Model of an ion on sidebands of two modes with a Kerr term: lowest level of a sector

A doublet (σz = ±1, σ₊ = σ₋† = |↑⟩⟨↓|) couples to untruncated oscillators a and b. In units of a's quantum,
H = a†a + 2b†b + σz + 0.05a†²a² + 0.4(a²σ₊ + a†²σ₋) + 0.2(b†σ₊ + bσ₋).
Enclose the lowest energy E among the states that H connects to |0,0,↑⟩ (no quanta in a, none in b).

Bounds are rounded outwards (lower ones down, upper ones up). Gaps, misses and percentage errors come from the printed numbers.

bσ₋ annihilates |0,0,↑⟩, and a†²σ₋ and b†σ₊ alternately generate |0,0,↑⟩, |2,0,↓⟩, |2,1,↑⟩, |4,1,↓⟩, |4,2,↑⟩, …. In this chain d(n) = ⟨n|H|n⟩ and β(n) = ⟨n−1|H|n⟩², counting sites from 0.
|2j,j,↑⟩: d(2j) = 2j + 2j + 1 + 0.05(2j)(2j−1) = 0.2j² + 3.9j + 1, β(2j) = 0.04j.
|2j+2,j,↓⟩: d(2j+1) = (2j+2) + 2j − 1 + 0.05(2j+2)(2j+1) = 0.2j² + 4.3j + 1.1, β(2j+1) = 0.16(2j+2)(2j+1).
Thus d = 1, 1.1, 5.1, 5.6, 9.6, 10.5, 14.5, 15.8, … and β = 0, 0.32, 0.04, 1.92, 0.08, 4.8, 0.12, 8.96, ….

For any weight q > 0, a link can lower the energy by at most qψ(n)² + (β/q)ψ(n−1)², by a completed square. So H ≥ diag R, with R(n) = d(n) − q(n) − β(n+1)/q(n+1) and q(0) = 0. The weights q(2j) = 2.5j and q(2j+1) = 0.32(2j+2) give
R(2j) = 0.2j² + 3.9j + 1 − 2.5j − 0.5(2j+1) = 0.2j² + 0.4j + 0.5,
R(2j+1) = 0.2j² + 4.3j + 1.1 − 0.32(2j+2) − 0.016 = 0.2j² + 3.66j + 0.444.
So R = 0.5, 0.444, 1.1, 4.304, 2.1, … and E ≥ R(1) = 0.444.

Now keep sites 0 to 3 exact. For the tail, q(2j) = 1.25j and q(2j+1) = 1.25(2j+2) give
R(2j) = 0.2j² + 3.9j + 1 − 1.25j − 0.128(2j+1) = 0.2j² + 2.394j + 0.872,
R(2j+1) = 0.2j² + 4.3j + 1.1 − 1.25(2j+2) − 0.032 = 0.2j² + 1.8j − 1.432.
Beyond site 3, R(n) ≥ R(5) = 2.968 ≥ x = 0.476, so there the pivots of H − x, eliminated inwards by p(n) = d(n) − x − β(n+1)/p(n+1), are at least q(n). From q(4) = 2.5, rounding down:
p(3): 5.124 − 0.08/2.5 → 5.092
p(2): 4.624 − 1.92/5.092 → 4.246
p(1): 0.624 − 0.04/4.246 → 0.614
p(0): 0.524 − 0.32/0.614 → 0.002
All are positive, so E ≥ 0.476. The state ψ = (20, −18, 1) has Σψ² = 725 and Σdψ² = 400 + 356.4 + 5.1 = 761.5, and the links subtract 2(360√0.32 + 18√0.04) ≥ 414.49, so ⟨H⟩ ≤ (761.5 − 414.49)/725 ≤ 0.479.

The coupling lowers the level by S = d(0) − E ≈ 0.522. Each row is a separate certificate, whose pivots keep more digits than the worked ones.
last site kept | lower (pivots) | upper (chain cut there) | gap/S | time
1 | 0.467 | 0.483 | 0.031 | 3 ms
2 | 0.47778 | 0.47815 | 7.1e-4 | 3 ms
3 | 0.4777931 | 0.4777956 | 4.8e-6 | 3 ms
4 | 0.477794862 | 0.477794912 | 9.6e-8 | 3 ms

The bound 0.444 misses by 6.5% of S, of which 92.2% is ⟨R⟩ − R(1) and 7.8% the dropped squares. Uncertified, ⟨a†a⟩ ≈ 0.922, ⟨b†b⟩ ≈ 0.00109 and ⟨σz⟩ ≈ 0.081.

Second-order perturbation theory about site 0 gives 1 − 0.32/0.1 ≈ −2.200, which is too low by 513% of S. Fourth order adds (0.32/0.1²)(0.32/0.1 − 0.04/4.1) ≈ 102.088, and the sum, 99.888, is too high by 19044% of S.

With the couplings scaled by λ, new round weights, and the miss and S taken from each row's upper bound:
λ | bound from the least R | E | its miss/S
0.25 | 0.899000 | [0.899800, 0.899801] | 0.80%
0.5 | 0.7500 | [0.7617, 0.7618] | 5.0%
1.5 | 0.1000 | [0.1896, 0.1897] | 11%
2 | −0.230 | [−0.103, −0.102] | 12%
3 | −0.988 | [−0.707, −0.706] | 17%